Casimir bounds for Cu₁₀ as a 10-site fragment of the body-centred cubic lattice

All 10 sites are Cu²⁺ (s = 1/2). H = Σ J Sᵢ·Sⱼ over 16 bonds (model values, cm⁻¹):
J = 20 on 1–2, 2–5, 2–7, 3–5, 3–7, 4–8, 4–9, 6–8, 6–9, 9–10
J = −20 on 1–3, 2–4, 2–6, 5–9, 7–9, 8–10
Bound E₀, the lowest of its 1024 energies, by splitting H into solvable pieces.

Bounds are rounded outwards (lower ones down, upper ones up). Gaps, the slack and its shares come from the printed numbers.

If H is a sum of pieces, E₀ is at least the sum of their lowest eigenvalues. S(A) sums the spins on the sites A, so S(A)² = Σ s(s+1) + 2Σ Sᵢ·Sⱼ. Two such spins of sizes a and b, coupled to c (written a ⊗ b → c), have S(A)·S(B) = [c(c+1) − a(a+1) − b(b+1)]/2. Images are under the 8 symmetries generated by (5 7) and (1 10)(2 9)(3 8)(4 5)(6 7).

Minimizing each bond, E₀ ≥ −10×20×(1/2)×(1/2 + 1) − 6×20×(1/2)×(1/2) = −180. That would need S₂·S(1,5,7) = −3×0.75 = −2.25, below its minimum −1.25.

A star is a site with some of its neighbours. A linear program shares the couplings among stars:
  20 S₂·S(1,5,7) ≥ −20×(1/2)×(3/2 + 1) = −25; likewise S₉·S(4,6,10)
  20 S₃·S(5,7) ≥ −20×(1/2)×(1 + 1) = −20; likewise S₈·S(4,6)
  −20 S₁·S₃ ≥ −20×(1/2)×(1/2) = −5; likewise S₈·S₁₀
  −20 S₂·S₄ ≥ −20×(1/2)×(1/2) = −5; likewise S₂·S₆, S₅·S₉ and S₇·S₉
So E₀ ≥ −2×25 − 2×20 − 2×5 − 4×5 = −120. Bicliques such as S(2,9)·S(4,5,6,7) gain nothing.

S(A)², S(B)² and S(A)·S(B) commute, so mixed pieces are solvable too, bonded or not:
  15 S₂·S(1,5,7) + 2.5 S(1,5,7)² is least at 1/2 ⊗ 3/2 → 1: 15×(−1.25) + 2.5×3.75 = −9.375 [2 images]
  10 S₃·S(2,5,7) + 2.5 S(2,5,7)² is least at 1/2 ⊗ 1/2 → 0: 10×(−0.75) + 2.5×0.75 = −5.625 [2 images]
  −5 S₁·S(3,5) + 1.25 S(3,5)² is least at 1/2 ⊗ 1 → 3/2: −5×0.5 + 1.25×2 = 0 [4 images]
  −10 S₃·S(1,2) + 2.5 S(1,2)² is least at 1/2 ⊗ 1 → 3/2: −10×0.5 + 2.5×2 = 0 [2 images]
  3.75 S(3,5,7)² ≥ 3.75×(1/2)×(3/2) = 2.8125; likewise S(4,6,8)²
  −20 S₂·S₄ ≥ −20×(1/2)×(1/2) = −5; likewise S₂·S₆, S₅·S₉ and S₇·S₉
  −17.5 S₄·S₆ ≥ −17.5×(1/2)×(1/2) = −4.375; likewise S₅·S₇
Pairs in several pieces get their full J: 15 + 5 = 20 on 1–2, 2–5; −2×5 − 10 = −20 on 1–3; 5 − 5 = 0 on 1–5; 10 − 10 = 0 on 2–3; 10 + 7.5 + 2.5 = 20 on 3–5; 7.5 + 2×5 − 17.5 = 0 on 4–6 (and pairs equivalent by symmetry). Subtract the squares' s(s+1) terms, 72.5×0.75 = 54.375. So E₀ ≥ −2×9.375 − 2×5.625 + 2×2.8125 − 4×5 − 2×4.375 − 54.375 = −107.5.

Any state's mean energy bounds E₀ from above. A collinear state with 2, 3, 4, 6 down frustrates 1–3, 9–10 and gives −14×5 + 2×5 = −60. In a coupled state Sᵢ acts as gᵢS(A) (projection theorem), with g = 1 at first. Joining A to B adds the energy K times the product S(A)·S(B), where K = Σ J gᵢgⱼ over the bonds between them:
  Align S(4,6) to 1: g = 1/2.
  Align S(5,7) to 1: g = 1/2.
  S₃ with S(5,7), 1/2 ⊗ 1 → 1/2: product (0.75 − 0.75 − 2)/2 = −1, K = 2×20×(1/2) = 20, energy −20; g scales by (0.75 − 1)/0.75 = −1/3 and 4/3.
  S₁ with S(3,5,7), 1/2 ⊗ 1/2 → 1: product (2 − 0.75 − 0.75)/2 = 0.25, K = −20×(−1/3) = 20/3, energy 5/3; g scales by 1/2 and 1/2.
  S(1,3,5,7) with S₂, 1 ⊗ 1/2 → 1/2: product (0.75 − 2 − 0.75)/2 = −1, K = 20×(1/2) + 2×20×(1/3) = 70/3, energy −70/3; g scales by (2 − 1)/0.75 = 4/3 and −1/3.
  S(1,2,3,5,7) with S₉, 1/2 ⊗ 1/2 → 1: product (2 − 0.75 − 0.75)/2 = 0.25, K = −2×20×(4/9) = −160/9, energy −40/9; g scales by 1/2 and 1/2.
  S(1,2,3,5,7,9) with S₁₀, 1 ⊗ 1/2 → 1/2: product (0.75 − 2 − 0.75)/2 = −1, K = 20×(1/2) = 10, energy −10; g scales by (2 − 1)/0.75 = 4/3 and −1/3.
  S(1,2,3,5,7,9,10) with S₈, 1/2 ⊗ 1/2 → 1: product (2 − 0.75 − 0.75)/2 = 0.25, K = −20×(−1/3) = 20/3, energy 5/3; g scales by 1/2 and 1/2.
  S(1,2,3,5,7,8,9,10) with S(4,6), 1 ⊗ 1 → 0: product (0 − 2 − 2)/2 = −2, K = −2×20×(−1/9)×(1/2) + 2×20×(1/2)×(1/2) + 2×20×(1/3)×(1/2) = 170/9, energy −340/9.
So E₀ ≤ −20 + 2×5/3 − 70/3 − 40/9 − 10 − 340/9 = −830/9, with S = 0.

method | certified E₀ | relative gap to −97.124
16 bonds | ≥ −180.000 | 85%
+ 78 stars | ≥ −120.000 | 24%
+ 23 bicliques | ≥ −120.000 | 24%
18 pieces as above | ≥ −107.500 | 11%
best mixed pieces found (0.4 s) | ≥ −106.865 | 10%
SDP, ⟨O†O⟩ ≥ 0 for O linear in the spins (17 moments, <0.1 s) | ≥ −194.165 | 99.9%
SDP, O quadratic (175 moments, 0.2 s) | ≥ −97.496 | 0.38%
collinear | ≤ −60.000 | 38%
coupled | ≤ −92.222 | 5.0%
diagonalization (blocks ≤ 90, <0.1 s) | −97.125 to −97.124 | 0

Uncertified ⟨Sᵢ·Sⱼ⟩, averaged over images, in the ground state (coupled state in brackets): −0.416 (−0.500) on 1–2, −0.00002 (−0.083) on 1–3, 0.193 (0.111) on 2–4, −0.335 (−0.333) on 2–5, −0.478 (−0.500) on 3–5. The last split's slack, −97.124 + 107.5 = 10.376, divides among its pieces by how far their means in that state (from unrounded correlations) exceed their minima:
piece | mean | minimum | share with images
−20 S₂·S₄ | −3.86 | −5 | 44%
15 S₂·S(1,5,7) + 2.5 S(1,5,7)² | −8.18 | −9.375 | 23%
10 S₃·S(2,5,7) + 2.5 S(2,5,7)² | −4.58 | −5.625 | 20%
3.75 S(3,5,7)² | 3.14 | 2.8125 | 6%
−10 S₃·S(1,2) + 2.5 S(1,2)² | 0.21 | 0 | 4%
−5 S₁·S(3,5) + 1.25 S(3,5)² | 0.062 | 0 | 2%
−17.5 S₄·S₆ | −4.375 | −4.375 | 0%
Rounding makes the shares total 99%.

Diagonalization finds S = 0 for the ground state. It puts other total spins, led by 1, above −94.842, so at least 2.282 cm⁻¹ higher.